Supersymmetric fermions on a graph of seven sites and twelve bonds

Spinless fermions may not occupy both ends of a bond, and the bonds are 1–2, 1–3, 1–4, 2–3, 2–4, 2–5, 3–4, 3–5, 4–5, 4–6, 5–6, 6–7. Pᵢ projects on the states with all neighbours of i empty, and H = Σᵢ λᵢ²Pᵢ + Σ λᵢλⱼ(Pᵢc†ᵢcⱼPⱼ + h.c.), the second sum over bonds. Find the lowest eigenvalue E₀, and the particle numbers N at which it occurs, for
  (a) λ = (2, 1, 1, 3, 2, 3, 2)
  (b) λ = (1, 3, 3, 3, 1, 1, 3)
  (c) λ = (2, 1, 1, 1, 2, 2, 2)
  (d) λ = (1, 1, 1, 1, 1, 1, 1)

(a) Q = Σ λᵢcᵢPᵢ has Q² = 0 and QQ† + Q†Q = H. So H ≥ 0, and Q pairs every state of positive energy with one of the other parity. Counting configurations by N gives Witten's index 1 − 7 + 9 − 1 = 2, so E₀ = 0. With kets listing the occupied sites, created in ascending order, Q|i⟩ = λᵢ|∅⟩ and
  Q|15⟩ = −2|1⟩ + 2|5⟩; Q|16⟩ = −3|1⟩ + 2|6⟩; Q|17⟩ = −2|1⟩ + 2|7⟩; Q|26⟩ = −3|2⟩ + |6⟩; Q|27⟩ = −2|2⟩ + |7⟩; Q|36⟩ = −3|3⟩ + |6⟩; Q|37⟩ = −2|3⟩ + |7⟩; Q|47⟩ = −2|4⟩ + 3|7⟩; Q|57⟩ = −2|5⟩ + 2|7⟩
  Q|157⟩ = 2|15⟩ − 2|17⟩ + 2|57⟩
On N = 1 to 3, Q has the ranks 1, 6, 1, whatever the λ, as rescaling each ket by the product of its λᵢ shows. A sector has as many zero-energy states as configurations, minus the ranks of Q into it and out of it. At N = 2 the number of zero-energy states is 9 − 6 − 1 = 2, such as 2|26⟩ − 3|27⟩ − 2|36⟩ + 3|37⟩. On that state Q gives the coefficients −6 + 6 on |2⟩, 6 − 6 on |3⟩, 2 − 2 on |6⟩, −3 + 3 on |7⟩, and Q† finds no free site. All these sums vanish. So E₀ = 0, and it occurs only at N = 2.

(b) Now
  Q|15⟩ = −|1⟩ + |5⟩; Q|16⟩ = −|1⟩ + |6⟩; Q|17⟩ = −3|1⟩ + |7⟩; Q|26⟩ = −|2⟩ + 3|6⟩; Q|27⟩ = −3|2⟩ + 3|7⟩; Q|36⟩ = −|3⟩ + 3|6⟩; Q|37⟩ = −3|3⟩ + 3|7⟩; Q|47⟩ = −3|4⟩ + 3|7⟩; Q|57⟩ = −3|5⟩ + |7⟩
  Q|157⟩ = 3|15⟩ − |17⟩ + |57⟩
On N = 1 to 3, Q has the ranks 1, 6, 1. At N = 2 the number of zero-energy states is 9 − 6 − 1 = 2, such as 3|26⟩ − |27⟩ − 3|36⟩ + |37⟩. On that state Q gives the coefficients −3 + 3 on |2⟩, 3 − 3 on |3⟩, 9 − 9 on |6⟩, −3 + 3 on |7⟩, and Q† finds no free site. All these sums vanish. So E₀ = 0, and it occurs only at N = 2.

(c) Now
  Q|15⟩ = −2|1⟩ + 2|5⟩; Q|16⟩ = −2|1⟩ + 2|6⟩; Q|17⟩ = −2|1⟩ + 2|7⟩; Q|26⟩ = −2|2⟩ + |6⟩; Q|27⟩ = −2|2⟩ + |7⟩; Q|36⟩ = −2|3⟩ + |6⟩; Q|37⟩ = −2|3⟩ + |7⟩; Q|47⟩ = −2|4⟩ + |7⟩; Q|57⟩ = −2|5⟩ + 2|7⟩
  Q|157⟩ = 2|15⟩ − 2|17⟩ + 2|57⟩
On N = 1 to 3, Q has the ranks 1, 6, 1. At N = 2 the number of zero-energy states is 9 − 6 − 1 = 2, such as |26⟩ − |27⟩ − |36⟩ + |37⟩. On that state Q gives the coefficients −2 + 2 on |2⟩, 2 − 2 on |3⟩, 1 − 1 on |6⟩, −1 + 1 on |7⟩, and Q† finds no free site. All these sums vanish. So E₀ = 0, and it occurs only at N = 2.

(d) Now
  Q|15⟩ = −|1⟩ + |5⟩; Q|16⟩ = −|1⟩ + |6⟩; Q|17⟩ = −|1⟩ + |7⟩; Q|26⟩ = −|2⟩ + |6⟩; Q|27⟩ = −|2⟩ + |7⟩; Q|36⟩ = −|3⟩ + |6⟩; Q|37⟩ = −|3⟩ + |7⟩; Q|47⟩ = −|4⟩ + |7⟩; Q|57⟩ = −|5⟩ + |7⟩
  Q|157⟩ = |15⟩ − |17⟩ + |57⟩
On N = 1 to 3, Q has the ranks 1, 6, 1. At N = 2 the number of zero-energy states is 9 − 6 − 1 = 2, such as |26⟩ − |27⟩ − |36⟩ + |37⟩. On that state Q gives the coefficients −1 + 1 on |2⟩, 1 − 1 on |3⟩, 1 − 1 on |6⟩, −1 + 1 on |7⟩, and Q† finds no free site. All these sums vanish. So E₀ = 0, and it occurs only at N = 2.